Dicke model of 10 qubits

N = 10 qubits with Pauli matrices X, Y, Z couple to an untruncated mode through q = a + a† and y = ΣXᵢ/√N. In units of a's quantum,
H = a†a + ΣZᵢ + 0.4qy.
Enclose the ground energy E over all spin sectors, and ⟨q²⟩.

Bounds and percentage ranges are rounded outwards (lower ends down, upper ends up), and product states' energies are rounded up. Gaps and percentage errors come from the printed numbers.

With |A|² = A†A, a†a = |a − a†|²/4 + q²/4 − 1/2, so the commuting coordinates x = (q, y) have the potential xᵀKx/4, with K = [1, 0.8; 0.8, 0]. The qubits' splitting is Δ = 2. If their total spin were an oscillator (Holstein–Primakoff), the squared frequencies would be the eigenvalues of diag(1, 2)(K + diag(0, 2)), so z² − 5z + 2.72 = 0 and z ≈ 0.621, 4.38. The unrounded roots estimate E as (Σ√z − 3)/2 − 10 ≈ −10.059645. A product state with ⟨X⟩ = 0, and each mode in its best Gaussian state, gives E ≤ −10.00000. Ritz's method on 891 permutation-symmetric states about it gives E ≤ −10.05911, a gain of C ≈ 0.0591.

From below, subtract |A|²/4 for one operator A on each mode and each qubit, as if the ground state were a Gaussian in x.
For a: A = (a − a†) + 0.92q + 0.278y. Its commutator leaves (0.92 − 1)/2 = −0.04.
For a qubit: A = −icY + 1.421(X − y/√10) + (0.391q + 1.393y)/√10. Its own X has the weight 1.421 + (1.393 − 1.421)/10 = 1.4182, so c = 2/1.4182 ≈ 1.410238 makes the commutator supply Z. In the sum over the group, Σ(X − y/√N)² = N − y² and its cross terms cancel, so the group costs 10(c² + 1.421²)/4 ≤ 10.02004.
Let W's rows be the linear forms in x that end each A. What is left of K is
K + diag(0, 1.421²) − WᵀW = [0.000719, −0.000423; −0.000423, 0.001508].
That is positive semidefinite, with the nonzero pivots 7.2e-4, 0.0013, so E ≥ −0.04 − 10.02004 = −10.06004.

With more digits, and with parts of W left out:
restriction | lower bound | gap/C | time
no x in the mode's A (adiabatic) | −10.501 | 7.5 | 10 ms
W diagonal | −10.484 | 7.2 | 10 ms
no q in the qubits' A | −10.174 | 1.9 | 10 ms
no y in the mode's A | −10.088 | 0.49 | 10 ms
no restriction | −10.05933 | 0.0037 | 10 ms
The oscillator estimate is too low by 0.53% to 0.91% of C.

Re-optimized squares give H + 0.01q² ≥ −10.04763 and H − 0.01q² ≥ −10.07138. Subtracting E ≤ −10.05911 and dividing shows 1.148 ≤ ⟨q²⟩ ≤ 1.227 in the ground state, where a's vacuum has 1.

With one thing changed, and C taken afresh in each row:
change | product state's ⟨X⟩ | its energy | oscillator estimate | E | gap/C
mode–qubit couplings × 0.25 | 0 | −10.0000000 | −10.0033539 | [−10.0033535, −10.0033525] | 3.0e-4
× 0.5 | 0 | −10.0000000 | −10.0136736 | [−10.0136597, −10.0136505] | 6.7e-4
× 0.75 | 0 | −10.000000 | −10.031825 | [−10.031744, −10.031690] | 0.0017
× 1.5 | 0 | −10.0000 | −10.1662 | [−10.1622, −10.1591] | 0.019
× 2 | 0.624 | −10.306 | unstable | [−10.645, −10.509] | 0.67
each N × 4 | 0 | −40.000000 | −40.059645 | [−40.059568, −40.059509] | 9.9e-4
each N × 20 | 0 | −200.000000 | −200.059645 | [−200.059631, −200.059618] | 2.2e-4